Exactly solvable pieces for the SU(4) Heisenberg model on a modulated dice lattice, J = (1, 1, 1/2, 2/3)

SU(4) spins, each with four colours, sit on an infinite dice lattice with a periodic pattern of couplings. Its 2D cell has nine sites (A1 to A3, B1 to B3, C1, C2, D), and C2(−1,0) is C2 shifted by (−1,0) cells. Each cell's 18 bonds form four symmetry classes:
class 1, J₁ = 1: A1–B1, A2–B3, A3–B2 (making dimers)
class 2, J₂ = 1: A1–C1, A1–C2, A2–C1, A2–C2(−1,0), A3–C1, A3–C2(0,−1) (making a connected net)
class 3, J₃ = 1/2: A1–B2(0,1), A1–B3, A2–B1(−1,0), A2–B2, A3–B1, A3–B3(1,−1) (making hexagons)
class 4, J₄ = 2/3: A1–D(0,1), A2–D, A3–D(1,0) (making three-arm stars)
H = Σ J Pᵢⱼ counts each bond once, and Pᵢⱼ swaps two sites' colours. Bound the ground-state energy per site, e.

Decimal bounds are rounded outwards (lower ones down, upper ones up). Gaps and percentages come from the printed numbers.

Let pₖ be the mean of ⟨P⟩ over class k. The classes have 1/3, 2/3, 2/3 and 1/3 bonds per site, so e = (1/3)p₁ + (2/3)p₂ + (1/3)p₃ + (2/9)p₄. An operator inequality on a small piece, averaged over its symmetry copies, constrains p₁, p₂, p₃ and p₄ in any state. Minimizing e under such constraints gives a lower bound. A piece's sites are numbered as listed. The sum C of all swaps within a set equals Σ (column − row) over the boxes of its Young diagram, which has at most four rows, and subsets' diagrams combine by the Littlewood–Richardson rule. Diagrams are given by row lengths, in the order of the C terms.

Single bonds allow −1 ≤ p₁, p₂, p₃, p₄ ≤ 1, so e ≥ −14/9, with the optimum p = (−1, −1, −1, −1).

Stars.
(a) On the four-arm star {A1, B1, C1, C2, D(0,1)}, P₁₂+P₁₃+P₁₄+P₁₅ = C(1…5) − C(2…5) has minimum −3, at [2,1³] [2,1,1] (C = −5, −2), and next −2, for example at [2,2,1] [2,2] (C = −2, 0). Its bonds 1–2 (class 1), 1–3, 1–4 (class 2) and 1–5 (class 4) give p₁ + 2p₂ + p₄ ≥ −3, which the last optimum's −4 violates.
(b) On the five-arm star {A1, B1, B3, C1, C2, B2(0,1)}, P₁₂+P₁₃+P₁₄+P₁₅+P₁₆ = C(1…6) − C(2…6) has minimum −3, at [2,2,1,1] [2,2,1] (C = −5, −2) and [3,1³] [3,1,1] (C = −3, 0), and next −2, for example at [3,2,1] [3,2] (C = 0, 2). Its bonds 1–2 (class 1), 1–4, 1–5 (class 2) and 1–3, 1–6 (class 3) give p₁ + 2p₂ + 2p₃ ≥ −3, which the last optimum's −5 violates.
(c) On the six-arm star {A1, B1, B3, C1, C2, B2(0,1), D(0,1)}, P₁₂+P₁₃+P₁₄+P₁₅+P₁₆+P₁₇ = C(1…7) − C(2…7) has minimum −3, at [2³,1] [2³] (C = −6, −3), [3,2,1,1] [3,2,1] (C = −3, 0) and [4,1³] [4,1,1] (C = 0, 3), and next −2. Its bonds 1–2 (class 1), 1–4, 1–5 (class 2), 1–3, 1–6 (class 3) and 1–7 (class 4) give p₁ + 2p₂ + 2p₃ + p₄ ≥ −3, which the last optimum's −6 violates.
By (a), (b) and (c), e = (1/6)(p₁ + 2p₂ + p₄) + (1/9)(p₁ + 2p₂ + 2p₃) + (1/18)(p₁ + 2p₂ + 2p₃ + p₄) ≥ −1/2 − 1/3 − 1/6 = −1, now at p = (−1, −1, 0, 0).

Complete multipartite pieces gain nothing, as p = (−1, −1, 0, 0) still satisfies both inequalities kept for these pieces: p₁ + 2p₂ + p₃ ≥ −4, from equal weights on the square {A1, A2, B3, C1} (opposite corners first); and 2p₃ + 2p₄ ≥ −4, from equal weights on the square {A1, A2(0,1), B2(0,1), D(0,1)} (opposite corners first).

Trial states give upper bounds.
A group of n sites, antisymmetrized in n colours, has P = −1 inside. Between groups of n and m sites with s colours in common, ⟨P⟩ = s/(nm).
Colour {A1, B1, C1} with 1,2,3, {A2, B3, C2(−1,0)} with 2,3,4 and {A3, B2, D(1,0)} with 1,2,4, and repeat in every cell. Then p₁ = −1, p₂ = (2 × (−1) + 4 × 2/9)/6 = −5/27, p₃ = 2/9 and p₄ = (−1 + 2 × 2/9)/3 = −5/27, so e ≤ −103/243 < −0.4238.
Colour {A1, B1, C2, D(0,1)} with 1,2,3,4, {A2, A3, B2, C1} with 1,2,3,4 and {B3} with 1, and repeat in every cell. Then p₁ = (2 × (−1) + 1/4)/3 = −7/12, p₂ = (3 × (−1) + 3 × 1/4)/6 = −3/8, p₃ = (−1 + 5 × 1/4)/6 = 1/24 and p₄ = (−1 + 2 × 1/4)/3 = −1/6, so e ≤ −101/216 < −0.4675.
Random colours have e = 7/18, and the second state gains 185/216 on that.

Each row keeps the pieces above it, except in the last column. Gaps run from the exact fractions above to the −101/216 of the second state, relative to that gain.
pieces added | inequalities kept for these pieces (the strongest for each left side) | e ≥ | gap | e ≥ from these and single bonds
single bonds | 8 | −1.5556 | 127% | −1.5556
stars | 29 | −1.0000 | 62% | −1.0000
complete multipartite pieces | 2 | −1.0000 | 62% | −1.5556
Of the inequalities kept in all rows together, 26 aren't printed above, as no bound in the table needs them.

So −1.0000 ≤ e ≤ −0.4675. The second state leaves slack 3/2 in (a), 7/4 in (b) and 19/12 in (c). Multiplied by 1/6, 1/9 and 1/18, that is 47.0%, 36.5% and 16.5% of the gap of 115/216. With e ≤ −101/216, single bonds and the lettered inequalities force p₂ ≤ 0.632.

Varying J₂ alone also uses:
  p₁ + 2p₃ + p₄ ≥ −3, from equal weights on the four-arm star {A1, B1, B3, B2(0,1), D(0,1)}
The bound is then a broken line:
J₂ | optimal p | e ≥
0 to 1/2 | (−1, 0, −1/2, −1) | −13/18
1/2 to 2/3 | (−1, −1/2, 0, −1) | −5/9 − (1/3)J₂
2/3 to 2 | (−1, −1, 0, 0) | −1/3 − (2/3)J₂